Handy–Bessis bounds for a superconducting island with Josephson energy −30 cos φ + 0.8 cos 3φ

A superconducting island has H = 4n² + V in units of its charging energy e²/2C, with V = −30 cos φ + 0.8 cos 3φ. The phase φ has period 2π, and n = −i d/dφ counts Cooper pairs, with no cut-off. V has a local minimum of −29.2 at φ = 0; a local maximum of 29.2 at φ = π. Bound the lowest level, E₀.

Bounds, including derived ones, are rounded outwards (lower ones down, upper ones up). Widths come from the printed numbers.

The lowest state has no node, so cₜ = ∫ψ cos tφ dφ are the moments of a positive measure. For a test function h, (H − E)h = R with
  R = −4h″ + (−30 cos φ + 0.8 cos 3φ − E)h.
At E = E₀, ∫Rψ dφ = 0. Taking h = cos tφ gives
  0.4cₜ₊₃ − 15cₜ₊₁ + [4t² − E]cₜ − 15cₜ₋₁ + 0.4cₜ₋₃ = 0
With c₀ = 1, in terms of E, c₁ and c₂,
  c₃ = 1.25E + 37.5c₁
  c₄ = 37.5 − 10c₁ + 2.5Ec₁ + 36.5c₂
  c₅ = 46.875E + 1442.75c₁ − 40c₂ + 2.5Ec₂
  c₆ = 1405.25 − 112.5E + 3.125E² − 3750c₁ + 187.5Ec₁ + 1406.25c₂
  c₇ = (−96000 + 30375E + 913734c₁ − 6800Ec₁ + 100E²c₁ − 117440c₂ + 2960Ec₂)/16

Their Toeplitz matrix must be positive. Where that fails, some h has R > 0, which the integral above forbids at E₀. At E = −22.6,
  h = 5.9 + 7 cos φ + 3 cos 2φ + cos 3φ
  h″ = −7 cos φ − 12 cos 2φ − 9 cos 3φ
  R = 28.74 − 34.6 cos φ − 1.4 cos 2φ + 18.32 cos 3φ − 12.2 cos 4φ + 1.2 cos 5φ + 0.4 cos 6φ
R is positive, with minimum 0.46 at φ = 0. As h > 0 too, the local energy E + R/h exceeds E, and E₀ > −22.6 (Barta).
At E = −22,
  h = −3.2 − 8 cos φ − 2 cos 2φ − cos 3φ
  h″ = 8 cos φ + 8 cos 2φ + 9 cos 3φ
  R = 49.2 − 82.8 cos φ + 55.8 cos 2φ − 30.56 cos 3φ + 11.8 cos 4φ − 0.8 cos 5φ − 0.4 cos 6φ
R is positive, with minimum 0.47 at φ ≈ ±0.611. Here h changes sign at φ ≈ ±1.86. Kept only where h < 0, so that hR < 0, the test function is a trial state of energy below E, so E₀ < −22.
The table has the best bounds found as more moments are used, each with an exactly checked h. Diagonalization guides the search for E. The interval's width is relative to the first excitation energy, E₁ − E₀ ≈ 13.8.

moments up to | largest parity block | E₀ | width | seconds
harmonic 4 | 3 | [−27.3, 0.1] | 2.0 | 0.02
harmonic 6 | 4 | [−22.54, −22.11] | 0.031 | 0.02
harmonic 8 | 5 | [−22.297, −22.274] | 0.0017 | 0.02
harmonic 10 | 6 | [−22.28626, −22.28611] | 1.1×10⁻⁵ | 0.04
harmonic 12 | 7 | [−22.2861943, −22.2861868] | 5.4×10⁻⁷ | 0.04
harmonic 14 | 8 | [−22.2861906, −22.2861905] | 7.2×10⁻⁹ | 0.05

E₀ is concave in the coefficient of cos 3φ in V, with slope ⟨cos 3φ⟩. The same method gives E₀ ≥ −22.369495 at 0.5 and E₀ ≥ −22.205042 at 1.1. The chords to E₀ ≤ −22.2861905 at 0.8 put ⟨cos 3φ⟩ in [0.2704, 0.2777], and diagonalization gives 0.2741.

Let E* be the lowest level for V = −15 cos φ + 0.8 cos 3φ. With test functions h,
  R = −4h″ + (−15 cos φ + 0.8 cos 3φ − E)h
  0.4cₜ₊₃ − 7.5cₜ₊₁ + [4t² − E]cₜ − 7.5cₜ₋₁ + 0.4cₜ₋₃ = 0
  c₃ = 1.25E + 18.75c₁
  c₄ = 18.75 − 10c₁ + 2.5Ec₁ + 17.75c₂
  c₅ = (375E + 5909c₁ − 640c₂ + 40Ec₂)/16
At E = −9.86,
  h = 54.6 + 60 cos φ + 20 cos 2φ + cos 3φ
  h″ = −60 cos φ − 80 cos 2φ − 9 cos 3φ
  R = 88.756 − 129.4 cos φ + 83.7 cos 2φ − 60.46 cos 3φ + 16.5 cos 4φ + 8 cos 5φ + 0.4 cos 6φ
R is positive, with minimum 1.8 at φ ≈ ±0.424. Also h > 0, so E* > −9.86.
At E = −9.45,
  h = −25 − 35 cos φ − 10 cos 2φ − cos 3φ
  h″ = 35 cos φ + 40 cos 2φ + 9 cos 3φ
  R = 25.85 − 24.75 cos φ + 1.5 cos 2φ + 9.55 cos 3φ − 6.5 cos 4φ − 4 cos 5φ − 0.4 cos 6φ
R is positive, with minimum 1.3 at φ = 0. Here h changes sign at φ ≈ ±2.53, so E* < −9.45.
Moments up to harmonic 14 put E* in [−9.6598441, −9.6598439], and E* − E₀ in [12.6263464, 12.6263467].